The scattering length of the tail 1/r⁵ + 4/r¹⁰ outside a hard core in the s wave, bounded by its Born series

In the continuum in three dimensions, H = −∇² + g v(r) (ħ = 1, mass ½), with v(r) = 1/r⁵ + 4/r¹⁰ outside a hard core at r = 1, where the wavefunction vanishes. At zero energy and ℓ = 0 the radial function R approaches 1 − a/r. How tightly do N Born terms confine a at g = −9.4 and g = 300, and what changes with v divided by r²?

Bounds are rounded outwards (lower ones down, upper ones up), as is the limit on the eigenvalues x, but coefficients in formulas go to the nearest. Percentages, except shares of μ, come from the printed numbers.

Expand r R = Σ(−g)ⁿfₙ from the free solution f₀ = r − 1. Later orders are bounded and solve −fₙ₊₁″ = v fₙ with fₙ₊₁(1) = 0. Then a = 1 + m₀g − m₁g² + m₂g³ − …, with mₙ = fₙ₊₁(∞).

v f₀ = 1/r⁴ − 1/r⁵ + 4/r⁹ − 4/r¹⁰
f₁ = 25/252 − 1/(6r²) + 1/(12r³) − 1/(14r⁷) + 1/(18r⁸)
m₀ = 25/252 ≈ 0.09920635
v f₁ = 25/(252r⁵) − 1/(6r⁷) + 1/(12r⁸) + 25/(63r¹⁰) − 31/(42r¹²) + 7/(18r¹³) − 2/(7r¹⁷) + 2/(9r¹⁸)
f₂ = 51487/8482320 − 25/(3024r³) + 1/(180r⁵) − 1/(504r⁶) − 25/(4536r⁸) + 31/(4620r¹⁰) − 7/(2376r¹¹) + 1/(840r¹⁵) − 1/(1224r¹⁶)
m₁ = 51487/8482320 ≈ 0.006069920
m₂ ≈ 0.0004871195, m₃ ≈ 0.00004083434, m₄ ≈ 3.455319×10⁻⁶, m₅ ≈ 2.930292×10⁻⁷, m₆ ≈ 2.486385×10⁻⁸

These are moments of a positive measure μ on the eigenvalues x of the Birman–Schwinger kernel K = √v (−∇²)⁻¹ √v, and a − 1 = ∫ g dμ/(1 + gx). Here Tr K = 5/36 ≈ 0.13889 and Tr K² = 13225/1696464 ≈ 0.0077956, which exceeds each x², so 0 < x < 1/11.3. For g > −11.3, Jensen's inequality for dμ shows that 1 + (25g/252)/(1 + 51487g/841500) is below a for repulsion and above it for attraction. For x dμ it gives a ≤ 1 + 25g/252 − (51487g²/8482320)/(1 + 0.0802514g). For (1 − 11.3x)dμ, whose mean is (m₁ − 11.3m₂)/(m₀ − 11.3m₁) ≈ 0.0184696, it gives a ≥ 1 + 0.0386914g/(1 + 0.0184696g) + 0.0605150g/(1 + 10g/113). With m₀m₂ − m₁² ≈ 0.000011481, m₀m₃ − m₁m₂ ≈ 1.0942×10⁻⁶ and m₁m₃ − m₂² ≈ 1.0576×10⁻⁸, the two-point Gauss rule sharpens the first formula to 1 + (25g/252 + 0.00338505g²)/(1 + 0.0953061g + 0.000921116g²). Decimals are shown rounded, while these formulas, the Born sums and the bounds use unrounded ones. The tables use such rules for N moments, fixing nodes at the ends of the range as needed (Radau, Lobatto), and gaps are relative to a − 1 as found by direct integration.

At g = −9.4 the sector has no bound state, since 9.4 < 11.3:
N | Born sum | lower | upper | gap
1 | 0.06746 | −4.55 | 0.07 | 134%
2 | −0.4689 | −3.13 | −1.19 | 56%
3 | −0.8735 | −2.83 | −2.11 | 21%
4 | −1.192 | −2.70 | −2.414 | 8.3%
5 | −1.446 | −2.528 | −2.4431 | 2.5%
6 | −1.648 | −2.4536 | −2.445096 | 0.25%
7 | −1.809 | −2.44553 | −2.4451716 | 0.010%
Direct integration (uncertified) gives −2.4451743, so the four-term sum misses by 36% and the Gauss rule by 0.90%.

At g = 300 the series diverges, its radius being below m₀/m₁ ≈ 16.34:
N | Born sum | lower | upper | gap
1 | 30.76 | 2.08 | 30.8 | 740%
2 | −515.5 | 2.53 | 10.94 | 217%
3 | 12640 | 3.43 | 8.98 | 143%
4 | −318100 | 3.97 | 7.58 | 93%
5 | 8078000 | 4.07 | 5.58 | 39%
6 | −2.055×10⁸ | 4.68 | 5.50 | 21%
7 | 5.232×10⁹ | 4.69 | 4.976 | 7.4%
Direct integration (uncertified) gives 4.882, so the upper bound has 75% of the slack at N = 4.

With v divided by r²:
v f₀ = 1/r⁶ − 1/r⁷ + 4/r¹¹ − 4/r¹²
f₁ = 49/1980 − 1/(20r⁴) + 1/(30r⁵) − 2/(45r⁹) + 2/(55r¹⁰)
m₀ = 49/1980 ≈ 0.02474747
v f₁ = 49/(1980r⁷) − 1/(20r¹¹) + 131/(990r¹²) − 11/(45r¹⁶) + 28/(165r¹⁷) − 8/(45r²¹) + 8/(55r²²)
f₂ = 6473/7241850 − 49/(59400r⁵) + 1/(1800r⁹) − 131/(108900r¹⁰) + 11/(9450r¹⁴) − 7/(9900r¹⁵) + 2/(4275r¹⁹) − 2/(5775r²⁰)
m₁ = 6473/7241850 ≈ 0.0008938324
m₂ ≈ 0.00003877123, m₃ ≈ 1.728650×10⁻⁶
Now Tr K = 23/330 ≈ 0.069697 and Tr K² = 109/50820 ≈ 0.0021448, so 0 < x < 1/21. For g > −21, 1 + 0.00829909g/(1 + 0.0133239g) + 0.0164484g/(1 + g/21) ≤ a ≤ 1 + 49g/1980 − (6473g²/7241850)/(1 + 0.0433764g). At g = −9.4 that is 0.6309 ≤ a ≤ 0.6341, around the integrated 0.632859, a gap of 0.87% instead of 21%. The Gauss rule 1 + (49g/1980 + 0.000358501g²)/(1 + 0.0506045g + 0.000261065g²) gives a ≤ 0.632893. Numerically, the largest x is 1/22.28 instead of 1/11.78, and its share of μ 77% instead of 67%.